Stark shift of methanetellurol at 8 kV/cm

Treat methanetellurol (SMILES C[TeH]) as a rigid rotor with principal axes a, b and c, ignoring nuclear spin. Its calculated dipole (B3LYP/def2-SVPD) is 1.09 D along the a axis and 0.05 D along the b axis. With no angular momentum about the field, a state is a function of the field's direction n = (x, y, z) in the frame (a, b, c). In GHz, with its rounded rotational constants, a coupling of 0.5034 per D·kV/cm and L = −i n×∇ on the unit sphere,

H = 83.53 L_x² + 7.171 L_y² + 6.902 L_z² − 4.39x − 0.2y.

Bound its lowest eigenvalue E, and how well 8 kV/cm orients the dipole. All claims are about this model, not about experiment.

Bounds, including derived ones and any figure marked "at least", are rounded outwards (lower ones down, upper ones up), and the field term's minimum is rounded down. Gaps and percentages come from the printed bounds.

The field term alone gives E ≥ −4.39456. To use the kinetic energy, take Barta's bound E ≥ min Hψ/ψ with ψ = exp(k·n). The linear part of this local energy is (14.073k_x − 4.39)x + (90.432k_y − 0.2)y, when k_z = 0, and the rest is −83.53(n×k)_x² − 7.171(n×k)_y² − 6.902(n×k)_z². Cancelling the linear part, with k ≈ (0.312, 0.00221, 0), proves E ≥ −0.699. The better choice k = (0.29, 0.0022, 0) has

Hψ/ψ ≈ −0.3088x − 0.001y − 3×10⁻⁵ x² + 0.0088xy − 0.5805y² − 0.6035z².

Add 0.604(x² + y² + z² − 1), which is zero, and complete the squares:

0.604(x + 0.007291y − 0.2557)² + 0.02351(y + 0.02557)² + 0.0005146z² − 0.6435.

Done in exact fractions, this gives E ≥ −0.644.

From above, k = (0.304, 0.002, 0) has |⟨n⟩| = coth 2|k| − 1/(2|k|) = 0.1978457, with |k| = 0.3040066, and energy (0.1978457/0.3040066)(7.0365·0.304² + 45.216·0.002² − 4.39·0.304 − 0.2·0.002). Hence E ≤ −0.44546.

For a convergent ladder, keep the spherical harmonics up to J, and within the rest replace the field term by its minimum, about −4.39456. That lowers H and leaves only shell J + 1 coupled; higher shells lie above 6.902(J + 2)(J + 3) − 4.39456. At J = 0 the coupled levels solve E = −4.39²/[3(9.678 − E)] − 0.2²/[3(86.037 − E)], the rest of shell 1 lies at 86.306, and the bound is the least of all these.

J | lower | Ritz (upper) | gap/|E| | time
0 | −0.63 | 0 | 141% | 6 ms
1 | −0.4468 | −0.4427 | 0.92% | 5 ms
2 | −0.4463029 | −0.4462976 | 0.0012% | 5 ms
3 | −0.44630258 | −0.44630257 | 2.2×10⁻⁶% | 6 ms

So the exponentials miss E by 44% from below and 0.19% from above, and the ladder passes them at J = 0 and J = 2. Second-order perturbation theory, −(4.39²/14.073 + 0.2²/90.432)/3 = −0.4566, is too low by at least 0.010. Harmonic libration about the field, with quanta 7.789 and 8.026, gives half their sum less 4.39456, or 3.5129, too high by at least 3.9. Taken alone, the dipole along a gives [−0.44616, −0.44615] and the dipole along b gives [−0.00014745, −0.00014744]; their sum is not excluded.

E is concave in the field, and its slope against the relative field is −√(4.39² + 0.2²)⟨cos⟩, for the angle between dipole and field. At 7.92 and 8.08 kV/cm it is at least −0.437613 and −0.455073, against at most −0.446302 midway. So (−0.437613 + 0.446302)/0.01 ≤ √(4.39² + 0.2²)⟨cos⟩ ≤ (−0.446302 + 0.455073)/0.01, and for methanetellurol ⟨cos⟩ lies in [0.1977, 0.1996]. The last Ritz state has ⟨n⟩ = (0.199, 0.001, 0), uncertified, for a dipole along (0.999, 0.046, 0). The next eigenvalue of this H, 14.073 above E without a field, lies in [14.33622, 14.33623] by the last row's matrices, which is 14.7825 to 14.7826 above it.

Gaps and ratios use the printed bounds unless stated. Intermediate decimals and uncertified values are each rounded from full precision, but the libration estimate uses the printed ones. The comparisons with E use the table's best bounds, which are tighter than the worked exponentials'.